Temple's inequality for the quantum dimer model on a graph of ten sites and 13 bonds

The bonds ⟨ij⟩ are 1–2, 1–3, 2–4, 3–4, 3–5, 4–6, 4–7, 5–7, 5–8, 6–9, 7–9, 7–10, 8–10. The states are the coverings of all sites by disjoint bonds. Each way of re-pairing two dimers has amplitude −t, and adds v to the energy of the covering that allows it. Enclose the lowest eigenvalue E₀ for
  (a) t = 2; v = −1
  (b) t = 2; v = 1
  (c) t = 3; v = −4

Bounds on energies and overlaps are rounded outwards (lower ones down, upper ones up). Percentages come from the rounded numbers as printed.

(a) No off-diagonal element is positive, so by Perron–Frobenius some ground state is nonnegative and has every symmetry. Up to the site permutation (1 8)(2 10)(3 5)(4 7)(6 9), the amplitudes (with their weights) are ψ₁ on [1–2 3–4 5–7 6–9 8–10] (1), ψ₂ on [1–2 3–4 5–8 6–9 7–10] (2), ψ₃ on [1–2 3–5 4–6 7–9 8–10] (1), ψ₄ on [1–2 3–5 4–7 6–9 8–10] (1), ψ₅ on [1–3 2–4 5–8 6–9 7–10] (1). The weight w counts the configurations that share an amplitude. H is symmetric for the squared norm Σ wψ², and ⟨H⟩ = Σ wψ(Hψ)/Σ wψ². On the amplitudes, H acts as
  (Hψ)₁ = −3ψ₁ − 4ψ₂ − 2ψ₄
  (Hψ)₂ = −2ψ₁ − 2ψ₂ − 2ψ₅
  (Hψ)₃ = −ψ₃ − 2ψ₄
  (Hψ)₄ = −2ψ₁ − 2ψ₃ − 2ψ₄
  (Hψ)₅ = −4ψ₂ − 2ψ₅

Delete row and column 2. What is left maps (2, 1, 2, 1) to (−10, −5, −10, −2), so none of its levels is below the smallest entry-by-entry ratio of the second vector to the first (Barta). By interlacing, the second level of these equations is at least β = −5. Then ⟨(H − E₀)(H − β)⟩ ≥ 0 gives E₀ ≥ ⟨H⟩ − σ²/(β − ⟨H⟩), for a state of variance σ² with ⟨H⟩ < β (Temple), while E₀ ≤ ⟨H⟩.

ψ = (4, 3, 1, 2, 2) has Hψ = (−28, −18, −5, −14, −16), and
  ⟨ψ|ψ⟩ = 16 + 18 + 1 + 4 + 4 = 43
  ⟨ψ|Hψ⟩ = −112 − 108 − 5 − 28 − 32 = −285
  ⟨Hψ|Hψ⟩ = 784 + 648 + 25 + 196 + 256 = 1909
So ⟨H⟩ = −285/43 ≤ −6.6279 and σ² = 1909/43 − (285/43)² ≈ 0.4662. In terms of the three sums, Temple's bound is (β⟨ψ|Hψ⟩ − ⟨Hψ|Hψ⟩)/(β⟨ψ|ψ⟩ − ⟨ψ|Hψ⟩), so E₀ ≥ [−5·(−285) − 1909]/[−5·43 + 285] = −242/35 ≥ −6.9143.

ψ = (12, 8, 2, 6, 7) has Hψ = (−80, −54, −14, −40, −46), and
  ⟨ψ|ψ⟩ = 144 + 128 + 4 + 36 + 49 = 361
  ⟨ψ|Hψ⟩ = −960 − 864 − 28 − 240 − 322 = −2414
  ⟨Hψ|Hψ⟩ = 6400 + 5832 + 196 + 1600 + 2116 = 16144
So ⟨H⟩ = −2414/361 ≤ −6.6869 and σ² = 16144/361 − (2414/361)² ≈ 0.0045. Then E₀ ≥ [−5·(−2414) − 16144]/[−5·361 + 2414] = −194/29 ≥ −6.6897. This state's squared overlap with the ground state is at least (β − ⟨H⟩)/(β − E₀) (Eckart), and so by the lower bound at least 0.998.

Hence −6.6897 ≤ E₀ ≤ −6.6869, a gap of 0.076% of the trial energy's depth below the best unsymmetrized configuration (at −3). Numerically (uncertified) E₀ ≈ −6.68761, so the lower bound has 75% of the slack.

(b) Now
  (Hψ)₁ = 3ψ₁ − 4ψ₂ − 2ψ₄
  (Hψ)₂ = −2ψ₁ + 2ψ₂ − 2ψ₅
  (Hψ)₃ = ψ₃ − 2ψ₄
  (Hψ)₄ = −2ψ₁ − 2ψ₃ + 2ψ₄
  (Hψ)₅ = −4ψ₂ + 2ψ₅

Delete row and column 2. What is left maps (1, 2, 2, 1) to (−1, −2, −2, 2), so β = −1.

ψ = (4, 4, 2, 3, 4) has Hψ = (−10, −8, −4, −6, −8), and
  ⟨ψ|ψ⟩ = 16 + 32 + 4 + 9 + 16 = 77
  ⟨ψ|Hψ⟩ = −40 − 64 − 8 − 18 − 32 = −162
  ⟨Hψ|Hψ⟩ = 100 + 128 + 16 + 36 + 64 = 344
So ⟨H⟩ = −162/77 ≤ −2.1038 and σ² = 344/77 − (162/77)² ≈ 0.0412. Then E₀ ≥ [162 − 344]/[−77 + 162] = −182/85 ≥ −2.1412.

ψ = (13, 12, 6, 9, 12) has Hψ = (−27, −26, −12, −20, −24), and
  ⟨ψ|ψ⟩ = 169 + 288 + 36 + 81 + 144 = 718
  ⟨ψ|Hψ⟩ = −351 − 624 − 72 − 180 − 288 = −1515
  ⟨Hψ|Hψ⟩ = 729 + 1352 + 144 + 400 + 576 = 3201
So ⟨H⟩ = −1515/718 ≤ −2.1100 and σ² = 3201/718 − (1515/718)² ≈ 0.0060. Then E₀ ≥ [1515 − 3201]/[−718 + 1515] = −1686/797 ≥ −2.1155. This state's squared overlap with the ground state is at least 0.995.

Hence −2.1155 ≤ E₀ ≤ −2.1100, a gap of 0.18% of the trial energy's depth below the best unsymmetrized configuration (at 1). Numerically E₀ ≈ −2.11099, so the lower bound has 82% of the slack.

(c) Now
  (Hψ)₁ = −12ψ₁ − 6ψ₂ − 3ψ₄
  (Hψ)₂ = −3ψ₁ − 8ψ₂ − 3ψ₅
  (Hψ)₃ = −4ψ₃ − 3ψ₄
  (Hψ)₄ = −3ψ₁ − 3ψ₃ − 8ψ₄
  (Hψ)₅ = −6ψ₂ − 8ψ₅

Delete row and column 1. What is left maps (2, 1, 1, 3) to (−25, −7, −11, −36), so β = −25/2.

ψ = (2, 1, 0, 1, 1) has Hψ = (−33, −17, −3, −14, −14), and
  ⟨ψ|ψ⟩ = 4 + 2 + 1 + 1 = 8
  ⟨ψ|Hψ⟩ = −66 − 34 − 14 − 14 = −128
  ⟨Hψ|Hψ⟩ = 1089 + 578 + 9 + 196 + 196 = 2068
So ⟨H⟩ = −128/8 = −16 and σ² = 2068/8 − (128/8)² = 2.5. Then E₀ ≥ [−(25/2)·(−128) − 2068]/[−(25/2)·8 + 128] = −117/7 ≥ −16.7143.

ψ = (10, 5, 1, 4, 4) has Hψ = (−162, −82, −16, −65, −62), and
  ⟨ψ|ψ⟩ = 100 + 50 + 1 + 16 + 16 = 183
  ⟨ψ|Hψ⟩ = −1620 − 820 − 16 − 260 − 248 = −2964
  ⟨Hψ|Hψ⟩ = 26244 + 13448 + 256 + 4225 + 3844 = 48017
So ⟨H⟩ = −2964/183 = −988/61 ≤ −16.1967 and σ² = 48017/183 − (2964/183)² ≈ 0.0542. Then E₀ ≥ [−(25/2)·(−2964) − 48017]/[−(25/2)·183 + 2964] = −1994/123 ≥ −16.2114. This state's squared overlap with the ground state is at least 0.996.

Hence −16.2114 ≤ E₀ ≤ −16.1967, a gap of 0.35% of the trial energy's depth below the best unsymmetrized configuration (at −12). Numerically E₀ ≈ −16.2020, so the lower bound has 64% of the slack.